Sharing out the kinetic energy in Li₃H₄¹²⁺ as a piece of the triangular lattice

Nuclei 1–7, of charges 1, 1, 1, 1, 3, 3, 3, are fixed in the xy plane at (0,1), (0,3), (2,1), (2,3), (3,0), (3,2) and (3,4), with x in units of 0.4 and y in units of 0.4√3. An electron in ℝ³, at distances r₁, …, r₇ from them, has H = −½Δ − 1/r₁ − 1/r₂ − 1/r₃ − 1/r₄ − 3/r₅ − 3/r₆ − 3/r₇ in atomic units. How well do fragments of fewer than 7 nuclei bound its ground energy E from below?

Bounds are rounded outwards (lower ones down, upper ones up). Gaps, and the percentages of them closed, come from the printed bounds.

The point group C₂v makes the sites within {1,2}, {3,4} and {5,7} equivalent. The distances are
site | to 1 | to 2 | to 3 | to 4 | to 5 | to 6 | to 7
1 | 0 | 1.39 | 0.8 | 1.6 | 1.39 | 1.39 | 2.4
3 | 0.8 | 1.6 | 0 | 1.39 | 0.8 | 0.8 | 2.12
5 | 1.39 | 2.4 | 0.8 | 2.12 | 0 | 1.39 | 2.77
6 | 1.39 | 1.39 | 0.8 | 0.8 | 1.39 | 0 | 1.39

If H is an average of Hamiltonians with charges on fewer sites, E is at least the average of their ground energies, since H's ground state is a trial state for each of these fragments. If each fragment's weight is shared among its images under C₂v, it's enough to match the total charges 2 on {1,2}, 2 on {3,4}, 6 on {5,7} and 3 on {6}. Single atoms do best with charge 13 each and the weights 2/13, 2/13, 6/13 and 3/13, which gives E ≥ −84.5. For more sites, a search with linear programs picks weights, and charges in steps of 1. Beyond pairs it skips some sets of sites, favouring the most spread out. Pairs are certified in spheroidal coordinates, larger fragments by Birman–Schwinger.

With nearest-neighbour pairs:
−½Δ − 11/r₁ − 2/r₃ (sites 0.8 apart) ≥ −63.01, weight 2/11
−½Δ − 2/r₃ − 11/r₅ (sites 0.8 apart) ≥ −63.01, weight 6/11
−½Δ − 2/r₃ − 11/r₆ (sites 0.8 apart) ≥ −63.01, weight 3/11
The charges add up: (2/11)(11) = 2 on {1,2}; (2/11)(2) + (6/11)(2) + (3/11)(2) = 2 on {3,4}; (6/11)(11) = 6 on {5,7}; (3/11)(11) = 3 on {6}. So E ≥ −(2/11)(63.01) − (6/11)(63.01) − (3/11)(63.01) ≥ −63.01.

With all pairs:
−½Δ − 7/r₁ − 7/r₆ (sites 1.39 apart) ≥ −29.59, weight 2/7
−½Δ − 6/r₃ − 6/r₇ (sites 2.12 apart) ≥ −20.84, weight 1/4
−½Δ − 7/r₃ − 7/r₇ ≥ −27.81, weight 1/14
−½Δ − 7/r₅ − 7/r₆ (sites 1.39 apart) ≥ −29.59, weight 1/7
−½Δ − 6/r₅ − 6/r₇ (sites 2.77 apart) ≥ −20.17, weight 1/4
The charges add up: (2/7)(7) = 2 on {1,2}; (1/4)(6) + (1/14)(7) = 2 on {3,4}; (1/4)(6) + (1/14)(7) + (1/7)(7) + (1/4)(12) = 6 on {5,7}; (2/7)(7) + (1/7)(7) = 3 on {6}. So E ≥ −(2/7)(29.59) − (1/4)(20.84) − (1/14)(27.81) − (1/7)(29.59) − (1/4)(20.17) ≥ −24.93.

With triples:
−½Δ − 4/r₁ − 4/r₄ − 4/r₅ (sites 1.6, 1.39, 2.12 apart) ≥ −13.64, weight 9/28
−½Δ − 5/r₁ − 5/r₆ − 5/r₇ (sites 1.39, 2.4, 1.39 apart) ≥ −19.87, weight 1/7
−½Δ − 5/r₃ − 5/r₄ − 4/r₆ (sites 1.39, 0.8, 0.8 apart) ≥ −22.42, weight 1/14
−½Δ − 4/r₅ − 4/r₆ − 4/r₇ (sites 1.39, 2.77, 1.39 apart) ≥ −13.87, weight 9/28
−½Δ − 5/r₅ − 5/r₆ − 5/r₇ ≥ −19.83, weight 1/7
The charges add up: (9/28)(4) + (1/7)(5) = 2 on {1,2}; (9/28)(4) + (1/14)(10) = 2 on {3,4}; (9/28)(4) + (1/7)(5) + (9/28)(8) + (1/7)(10) = 6 on {5,7}; (1/7)(5) + (1/14)(4) + (9/28)(4) + (1/7)(5) = 3 on {6}. So E ≥ −(9/28)(13.64) − (1/7)(19.87) − (1/14)(22.42) − (9/28)(13.87) − (1/7)(19.83) ≥ −16.12.

With quadruples:
−½Δ − 4/r₁ − 4/r₄ − 4/r₅ − 4/r₆ (sites 1.6, 1.39, 1.39, 2.12, 0.8, 1.39 apart) ≥ −19.53, weight 1/13
−½Δ − 2/r₁ − 3/r₅ − 3/r₆ − 3/r₇ (sites 1.39, 1.39, 2.4, 1.39, 2.77, 1.39 apart) ≥ −10.47, weight 5/13
−½Δ − 3/r₁ − 4/r₅ − 4/r₆ − 4/r₇ ≥ −16.15, weight 4/13
−½Δ − 3/r₃ − 3/r₄ − 3/r₅ − 3/r₇ (sites 1.39, 0.8, 2.12, 2.12, 0.8, 2.77 apart) ≥ −12.42, weight 2/13
−½Δ − 5/r₃ − 5/r₄ − 4/r₆ (sites 1.39, 0.8, 0.8 apart) ≥ −22.42, weight 1/13
The charges add up: (1/13)(4) + (5/13)(2) + (4/13)(3) = 2 on {1,2}; (1/13)(4) + (2/13)(6) + (1/13)(10) = 2 on {3,4}; (1/13)(4) + (5/13)(6) + (4/13)(8) + (2/13)(6) = 6 on {5,7}; (1/13)(4) + (5/13)(3) + (4/13)(4) + (1/13)(4) = 3 on {6}. So E ≥ −(1/13)(19.53) − (5/13)(10.47) − (4/13)(16.15) − (2/13)(12.42) − (1/13)(22.42) ≥ −14.14.

All 7 nuclei together, with 12 Sturmian shells each, give −12.982 ≤ E ≤ −12.893 in 2.5 s. Gaps are measured from −12.893.
fragments | site sets tried | lower | gap/(−E) | previous gap closed | added time
atoms | 4 | −84.5 | 555% | – | –
nearest-neighbour pairs | 3 | −63.01 | 389% | 30% | 0.3 s
all pairs | 12 | −24.93 | 93% | 76% | 0.8 s
triples | 12 | −16.12 | 25% | 73% | 14 s
quadruples | 10 | −14.14 | 9.7% | 61% | 37 s

By weight, the chosen pairs are 1.97 apart, against 1.47 over all 21 pairs. Searching again without one pair and its equivalents takes −24.93 to −25.45 for {5,6}, −25.09 for {1,6}, −25.07 for {3,7} and −25.01 for {5,7}. The pair bound lets each fragment choose its own state, with these uncertified moments:
state | ⟨−½Δ⟩ | ⟨1/r⟩ at 1,2 | ⟨1/r⟩ at 3,4 | ⟨1/r⟩ at 5,7 | ⟨1/r⟩ at 6
{1,6}, charges 7, 7 | 24.3 | 3.85 | – | – | 3.85
{3,7}, charges 6, 6 | 18.0 | – | 3.23 | 3.23 | –
{3,7}, charges 7, 7 | 24.5 | – | 3.74 | 3.74 | –
{5,6}, charges 7, 7 | 24.3 | – | – | 3.85 | 3.85
{5,7}, charges 6, 6 | 18.0 | – | – | 3.18 | –
all 7 | 4.3 | 0.762 | 1.32 | 0.781 | 2.81
On average they pay 21.2 of kinetic energy for 46.1 of attraction, where the real state pays 4.3 for 17.2.

The nuclei repel by at least 50.42, so the −24.93 from all pairs, unlike the atoms' bound, puts this geometry above −4.5, the energy of Li²⁺ and 6 distant bare nuclei.